Two qubits with Heisenberg exchange, and one mode with transverse coupling

With Pauli matrices X, Y, Z and an untruncated oscillator a, in units of a's quantum,
H = X₁X₂ + Y₁Y₂ + Z₁Z₂ + a†a + X₂(a + a†).
Bound the ground energy E from below, by sums of squares and by constraints on the ground state's moments.

Bounds are rounded outwards (lower ones down, upper ones up). Gaps and percentages come from the printed numbers, unless stated otherwise.

H is real and commutes with X₁X₂ and Y₁Y₂(−1)^(a†a). A Ritz state with up to 10 quanta gives E ≤ −3.2436531, which is S ≈ 0.244 below the uncoupled level at −3.000. Dropping the square A†A with A = X₂ + a leaves −1 + X₁X₂ + Y₁Y₂ + Z₁Z₂, so E ≥ −4.0000, a gap of 3.1 S.

Any other squares A†A may be dropped too, if what remains acts on the qubits alone. Letting A combine a, a† and qubit operators of the same symmetry gives −3.2741, closing 96% of that gap. Further terms in A, the best pair first, with the runners-up in brackets:
Y₁Y₂a and Y₁Y₂a†: −3.2485, 99% closed (in their place, the pair with Z₁Z₂a would reach about −3.2485 and that with X₁X₂a −3.2741).

Pruned and rounded, such a certificate is H = R + Σ Qᵢⱼvᵢ†vⱼ, with Q positive semidefinite and given by its lower triangle:
v = (X₂, iY₁Z₂, iZ₁Y₂, a, a†),
Q = [1.26; 0.5, 0.46; −0.5, 0.03, 0.46; 0.62, 0.18, −0.18, 0.8; 0.38, 0.18, −0.18, 0, 0.2].
Expanding reproduces H's terms with oscillators, here up to adjoints:
X₂a: 0.62 + 0.38 = 1
a†a: 0.8 + 0.2 = 1
iY₁Z₂a: −0.18 + 0.18 = 0
iZ₁Y₂a: 0.18 − 0.18 = 0
What remains is R = −2.38 + 0.94X₁X₂, whose lowest eigenvalue gives E ≥ −3.32. This short version closes 90% of the first gap.

Allowing every A that is linear in the oscillator is the same as minimizing ⟨H⟩ over moments of degree 2 with all ⟨A†A⟩ ≥ 0, and gives −3.2485. An eigenstate also has ⟨[H, O]⟩ = 0, which that optimum violates. Of the most violated cases, these four gain most, with shares from unrounded bounds:
[H, X₁a] = −X₁X₂ − X₁a + 2i(Y₁Z₂a − Z₁Y₂a) has the mean −0.026. Imposed alone, it closes 5.1% of what is left.
[H, X₂a] = −1 − X₂a − 2i(Y₁Z₂a − Z₁Y₂a) has the mean 0.026. Imposed alone, it closes 5.1% of what is left.
[H, iZ₁Y₂a] = −Z₁Z₂ − 2(X₁a − X₂a) − iZ₁Y₂a − 2(Z₁Z₂a² + Z₁Z₂a†a) has the mean 0.026. Imposed alone, it closes 1.2% of what is left.
[H, iY₁Z₂a] = Y₁Y₂ + 2(X₁a − X₂a) − iY₁Z₂a + 2(Y₁Y₂a² + Y₁Y₂a†a) has the mean −0.026. Imposed alone, it closes 1.2% of what is left.
A ground state has ⟨O†[H, O]⟩ ≥ 0 as well, since O cannot lower its energy. One case limits the fourth moment:
O = a²: ⟨2X₂a†²a + 2a†²a²⟩ ≤ 0.

In the table O runs over the products whose commutator fits the degree, and ⟨Oᵢ†[H, Oⱼ]⟩ is a positive matrix.
constraints | moments | lower bound | gap/S | time
degree 2: squares | 15 | −3.2485 | 0.020 | 10 ms
and [H, O] | 15 | −3.2453 | 0.0067 | 10 ms
and O†[H, O] | 15 | −3.2453 | 0.0067 | 40 ms
degree 4: squares alone | 35 | −3.2485 | 0.020 | 30 ms
and O†[H, O] for O = a² | 35 | −3.24376 | 4.4e-4 | 20 ms
and [H, O] | 35 | −3.243699 | 1.9e-4 | 20 ms
and O†[H, O] | 35 | −3.2436564* | 1.4e-5 | 40 ms
*Proved, but the solver was too inaccurate to tell whether these constraints give more.
Squares of degree 4 alone gain nothing, as their quartic terms cannot cancel. The solver's residuals are bounded with the ground state's ‖aᵏψ‖ ≤ 1, which follows from taking those powers for O. Maximizing ⟨H⟩ under the last row's constraints gives E ≤ −3.2436499 with no trial state.

With ⟨H⟩ held below the Ritz bound, the sixth row encloses these moments of the equal mixture of ground states:
moment | first row's optimum (uncertified) | proved
⟨X₁X₂⟩ | −1.000 | [−1.0000, −0.9999]
⟨Y₁Y₂⟩ | −0.879 | [−0.8867, −0.8865]
⟨Z₁Z₂⟩ | −0.879 | [−0.8867, −0.8865]
⟨X₂a⟩ | −0.323 | [−0.3033, −0.3030]
⟨a²⟩ | 0.323 | [0.3030, 0.3033]
⟨a†a⟩ | 0.156 | [0.1357, 0.1360]